Which excitation classes a density-matrix bound needs: H₂AlOH, (8e, 8o)

The model geometry is planar C2v, with these bond lengths in Å: Al–O 1.67; O–H1 0.95; Al–H2, Al–H3 1.59. Angles: Al–O–H1 180°, H2–Al–O 119°. H is the Coulomb Hamiltonian of 8 electrons in the 8 natural orbitals of a ¹A₁ CASSCF/cc-pVDZ solution, with 8 inner orbitals (5 a₁, 1 b₁, 2 b₂) kept full. This finite model is defined by its integrals in double precision, and its lower bounds say nothing about the continuum.

Orbitals (C2v labels; main atomic weights; outer means beyond the valence shells):
1 (a₁): σ(Al–O); O 2p 42%, Al 3s 27%, H2/H3 1s 14%
2 (a₁): σ(Al–H); H2/H3 1s 39%, O 2p 19%, Al 3p 17%
3 (b₁): O 2pπ
4 (b₂): σ(Al–H); H2/H3 1s 64%, Al 3p 33%
5 (a₁): σ*(Al–H); Al 3s 52%, H2/H3 1s 41%
6 (b₁): partly outer O p
7 (b₂): σ*(Al–H); Al 3p 51%, H2/H3 1s 33%, non-valence 14%
8 (a₁): σ*(Al–O, O–H1); Al 3p 35%, H1 1s 16%, non-valence 29%

The determinant Φ with occupations |22220000⟩ lies at −318.5581 hartree. E is H's lowest singlet eigenvalue, in millihartree (mEh) from there, and −E will be called the correlation energy. If operators are sorted by whether each index is filled or empty in Φ, which classes tighten the lower bound?

Energy bounds are rounded outwards (lower ones down, upper ones up). The gaps and percentages that follow come from the printed numbers.

⟨H⟩ is linear in the one- and two-electron density matrices (the moments), so its minimum under conditions that every state obeys is a lower bound, here certified in interval arithmetic. The minimizing moments are called the optimum. With annihilators a, occupations n = a†a and their total N, ⟨B†B⟩ ≥ 0 for any linear combination B of monomials aa (D), a†a† (Q) or a†a (G). For aaa (T1) or a†aa (T2), the three-electron terms cancel in ⟨B†B + BB†⟩ ≥ 0. The moments are spin-invariant, and obey the sum rules ⟨X(N − 8)⟩ = ⟨XS_z⟩ = 0 for X = 1 or a†a.

Full CI (492 ¹A₁ functions) gives a state Ψ with the leading weights |22220000⟩ 0.962, |21211010⟩ 0.0063, |22202000⟩ 0.0062, |22020200⟩ 0.0055, |12120101⟩ 0.0033, |21120101⟩ 0.0022 and occupations 1.986, 1.981, 1.981, 1.974, 0.031, 0.019, 0.014, 0.014. Ψ proves E ≤ −71.3834 and is numerically exact, so a lower bound's gap to that is its own slack. DQG gives E ≥ −73.051 in 0.2 s, a gap of 1.6676 mEh, or 2.3% of the correlation energy.

Write o for an annihilator on the filled orbitals 1, 2, 3 and 4, and v for one on the empty 5, 6, 7 and 8. The column Φ has ⟨B†B⟩, or ⟨B†B + BB†⟩, in Φ for a monomial B on distinct spin orbitals. Moments are uncertified. Barring one class of monomials from the B of DQG gives:
class | monomials | Φ | E ≥ without it | factor on the gap
oo (D) | C(8,2) = 28 | 1 | −74.73 | ×2.01
ov (D) | 8×8 = 64 | 0 | −74.33 | ×1.77
vv (D) | C(8,2) = 28 | 0 | −74.91 | ×2.11
o†o† (Q) | C(8,2) = 28 | 0 | −74.54 | ×1.89
o†v† (Q) | 8×8 = 64 | 0 | −73.379 | ×1.20
v†v† (Q) | C(8,2) = 28 | 1 | −74.47 | ×1.85
o†o (G) | 8×8 = 64 | 0 | −108.7 | ×22.4
o†v (G) | 8×8 = 64 | 0 | −180.0 | ×65.1
v†o (G) | 8×8 = 64 | 1 | −179.2 | ×64.7
v†v (G) | 8×8 = 64 | 0 | −111.9 | ×24.3

Without vv, the optimum violates D, for example on orbitals 3 [O 2pπ], 6 [partly outer O p] and 7 [σ*(Al–H)]. Take B₁ = a₃↓a₃↑, B₂ = a₆↓a₆↑ and B₃ = a₇↓a₇↑.
rounded mean of | Ψ | optimum
B₁†B₁ = n₃↑n₃↓ | 0.9870 | 0.9869
B₂†B₂ = n₆↑n₆↓ | 0.0058 | 0.0066
B₃†B₃ = n₇↑n₇↓ | 0.0025 | 0.0026
B₁†B₂ = a†₃↑a†₃↓a₆↓a₆↑ | −0.0747 | −0.0817
B₁†B₃ = a†₃↑a†₃↓a₇↓a₇↑ | −0.0004 | 0.0049
B₂†B₃ = a†₆↑a†₆↓a₇↓a₇↑ | 0.0001 | −0.0048
For B = B₁ + 8B₂ + 6B₃, the last column gives ⟨B†B⟩ = 0.9869 + 64×0.0066 + 36×0.0026 − 16×0.0817 + 12×0.0049 − 96×0.0048 = −0.2063, against 0.2578 in Ψ.

Without o†o†, the optimum violates Q, for example on orbitals 3 [O 2pπ] and 6 [partly outer O p]. Take B₁ = a†₆↑a†₆↓ and B₂ = a†₃↑a†₃↓.
rounded mean of | Ψ | optimum
B₁†B₁ = (1−n₆↑)(1−n₆↓) = 1 − n₆↑ − n₆↓ + n₆↑n₆↓ | 0.9870 | 0.9882
B₂†B₂ = (1−n₃↑)(1−n₃↓) = 1 − n₃↑ − n₃↓ + n₃↑n₃↓ | 0.0059 | 0.0047
B₁†B₂ = a₆↓a₆↑a†₃↑a†₃↓ = a†₃↑a†₃↓a₆↓a₆↑ | −0.0747 | −0.0816
In the last column the cross term's size exceeds the Cauchy–Schwarz limit √(0.9882×0.0047) = 0.0682. For B = B₁ + 9B₂, ⟨B†B⟩ = 0.9882 + 81×0.0047 − 18×0.0816 = −0.0999, against 0.1203 in Ψ.

Without o†v, the optimum violates G, for example on orbitals 3 [O 2pπ], 4 [σ(Al–H)], 6 [partly outer O p] and 7 [σ*(Al–H)]. Take B₁ = a†₆↓a₃↓, B₂ = a†₃↑a₆↑ and B₃ = a†₄↓a₇↓.
rounded mean of | Ψ | optimum
B₁†B₁ = n₃↓(1−n₆↓) = n₃↓ − n₃↓n₆↓ | 0.990 | 0.969
B₂†B₂ = (1−n₃↑)n₆↑ = n₆↑ − n₃↑n₆↑ | 0.009 | 0.031
B₃†B₃ = (1−n₄↓)n₇↓ = n₇↓ − n₄↓n₇↓ | 0.004 | 0.012
B₁†B₂ = a†₃↓a₆↓a†₃↑a₆↑ = a†₃↑a†₃↓a₆↓a₆↑ | −0.075 | −0.173
B₁†B₃ = a†₃↓a₆↓a†₄↓a₇↓ = a†₃↓a†₄↓a₇↓a₆↓ | 0.002 | 0.107
B₂†B₃ = a†₆↑a₃↑a†₄↓a₇↓ = −a†₄↓a†₆↑a₇↓a₃↑ | 0.000 | 0.002
For B = B₁ + 3B₂ − 3B₃, the last column gives ⟨B†B⟩ = 0.969 + 9×0.031 + 9×0.012 − 6×0.173 − 6×0.107 − 18×0.002 = −0.360, against 0.645 in Ψ.

Now add one three-index class to DQG. An eigenvalue is the least value of a condition's mean square over B with coefficients of norm 1, here at the DQG optimum (– if above −10⁻⁵).
class | monomials | Φ | eigenvalue | E ≥ | gap closed
ooo (T1) | C(8,3) = 56 | 1 | – | −73.051 | 0%
oov (T1) | C(8,2)×8 = 224 | 0 | −0.0032 | −72.402 | 39%
ovv (T1) | 8×C(8,2) = 224 | 0 | −0.0040 | −72.508 | 33%
vvv (T1) | C(8,3) = 56 | 1 | – | −73.051 | 0%
o†oo (T2) | 8×C(8,2) = 224 | 0 | −0.0017 | −73.025 | 1.6%
o†ov (T2) | 8×8×8 = 512 | 0 | −0.0032 | −72.497 | 33%
o†vv (T2) | 8×C(8,2) = 224 | 1 | – | −73.051 | 0%
v†oo (T2) | 8×C(8,2) = 224 | 1 | – | −73.051 | 0%
v†ov (T2) | 8×8×8 = 512 | 0 | −0.0028 | −72.370 | 41%
v†vv (T2) | 8×C(8,2) = 224 | 0 | −0.0024 | −72.953 | 5.9%

Within v†ov, the DQG optimum violates T2, for example on orbitals 3 [O 2pπ] and 5, 7 [σ*(Al–H)]. Take B₁ = a†₇↓a₅↑a₃↓ and B₂ = a†₅↓a₇↑a₃↓ (braces are anticommutators).
rounded mean of | Ψ | DQG
{B₁†, B₁} = n₃↓n₅↑(1−n₇↓) + (1−n₃↓)(1−n₅↑)n₇↓ = n₇↓ + n₃↓n₅↑ − n₃↓n₇↓ − n₅↑n₇↓ | 0.0107 | 0.0149
{B₂†, B₂} = n₃↓(1−n₅↓)n₇↑ + (1−n₃↓)n₅↓(1−n₇↑) | 0.0031 | 0.0001
{B₁†, B₂} = −[n₃↓ + (1−n₃↓)]a†₅↑a†₅↓a₇↓a₇↑ = −a†₅↑a†₅↓a₇↓a₇↑ | −0.0048 | −0.0052
In the last column the cross term's size exceeds the Cauchy–Schwarz limit √(0.0149×0.0001) = 0.0012. For B = B₁ + 2B₂, ⟨B†B + BB†⟩ = 0.0149 + 4×0.0001 − 4×0.0052 = −0.0055, against 0.0039 in Ψ. Alone, this 2×2 block gives E ≥ −73.048, closing 0.2% of the gap.

Two classes in the same B also bring their cross terms. The best six of the 21 pairs within T1 or T2:
pair | their separate shares | E ≥ | gap closed
o†vv with v†ov | 0% and 41% | −72.131 | 55%
o†ov with v†vv | 33% and 5.9% | −72.148 | 54%
o†ov with v†ov | 33% and 41% | −72.152 | 54%
o†oo with v†ov | 1.6% and 41% | −72.154 | 54%
oov with ovv | 39% and 33% | −72.174 | 53%
oov with vvv | 39% and 0% | −72.206 | 51%

Across o†vv and v†ov, the DQG optimum violates T2, for example on orbitals 3 [O 2pπ], 6 [partly outer O p] and 7 [σ*(Al–H)]. Take B₁ = a†₃↓a₇↑a₆↑ and B₂ = a†₆↓a₇↑a₃↑.
rounded mean of | Ψ | DQG
{B₁†, B₁} = (1−n₃↓)n₆↑n₇↑ + n₃↓(1−n₆↑)(1−n₇↑) = n₃↓ − n₃↓n₆↑ − n₃↓n₇↑ + n₆↑n₇↑ | 0.9802 | 0.9902
{B₂†, B₂} = n₃↑(1−n₆↓)n₇↑ + (1−n₃↑)n₆↓(1−n₇↑) | 0.0127 | 0.0028
{B₁†, B₂} = −[n₇↑ + (1−n₇↑)]a†₆↑a†₆↓a₃↓a₃↑ = −a†₆↑a†₆↓a₃↓a₃↑ | 0.0747 | 0.0753
In the last column the cross term's size exceeds the Cauchy–Schwarz limit √(0.9902×0.0028) = 0.0527. For B = B₁ − 10B₂, ⟨B†B + BB†⟩ = 0.9902 + 100×0.0028 − 20×0.0753 = −0.2358, against 0.7562 in Ψ. Alone, this 2×2 block gives E ≥ −73.048, closing 0.2% of the gap.

Across o†ov and v†vv, the DQG optimum violates T2, for example on orbitals 2 [σ(Al–H)], 3 [O 2pπ], 4 [σ(Al–H)], 5 [σ*(Al–H)], 6 [partly outer O p], 7 [σ*(Al–H)] and 8 [σ*(Al–O, O–H1)]. Take B₁ = a†₃↓a₇↑a₄↑, B₂ = a†₆↓a₈↑a₅↑ and B₃ = a†₃↓a₅↑a₂↑, with {B₁†, B₂} = 0.
rounded mean of | Ψ | DQG
{B₁†, B₁} = (1−n₃↓)n₄↑n₇↑ + n₃↓(1−n₄↑)(1−n₇↑) = n₃↓ − n₃↓n₄↑ − n₃↓n₇↑ + n₄↑n₇↑ | 0.0089 | 0.0106
{B₂†, B₂} = n₅↑(1−n₆↓)n₈↑ + (1−n₅↑)n₆↓(1−n₈↑) | 0.0068 | 0.0037
{B₃†, B₃} = n₂↑(1−n₃↓)n₅↑ + (1−n₂↑)n₃↓(1−n₅↑) | 0.0043 | 0.0027
{B₁†, B₃} = [(1−n₃↓) + n₃↓]a†₄↑a†₇↑a₅↑a₂↑ = a†₄↑a†₇↑a₅↑a₂↑ | −0.0042 | −0.0041
{B₂†, B₃} = −[n₅↑ + (1−n₅↑)]a†₃↓a†₈↑a₆↓a₂↑ = −a†₃↓a†₈↑a₆↓a₂↑ | −0.0026 | −0.0033
For B = B₁ + B₂ + 2B₃, the last column gives ⟨B†B + BB†⟩ = 0.0106 + 0.0037 + 4×0.0027 − 4×0.0041 − 4×0.0033 = −0.0045, against 0.0057 in Ψ. Alone, this 3×3 block gives E ≥ −73.037, closing 0.8% of the gap.

From the best pair, classes are added according to the eigenvalue that they expose at the last optimum.
added | eigenvalue | spin-adapted operators | E ≥ | gap over −E | DQG gap closed | seconds
o†vv, v†ov | −0.0066 | 280 | −72.131 | 1.0% | 55% | 0.3
o†ov | −0.00052 | 472 | −71.952 | 0.80% | 66% | 0.8
o†oo | −0.00019 | 560 | −71.638 | 0.36% | 85% | 1.2
v†vv | −0.00009 | 648 | −71.5230 | 0.20% | 92% | 1.7
v†oo | −0.00001 | 736 | −71.4660 | 0.12% | 95% | 2.1
ooo, oov, ovv, vvv | not calculated | 960 | −71.4659 | 0.12% | 95% | 2.4

With 29% of the operators, o†vv and v†ov bring 58% of what all of T1 and T2 bring.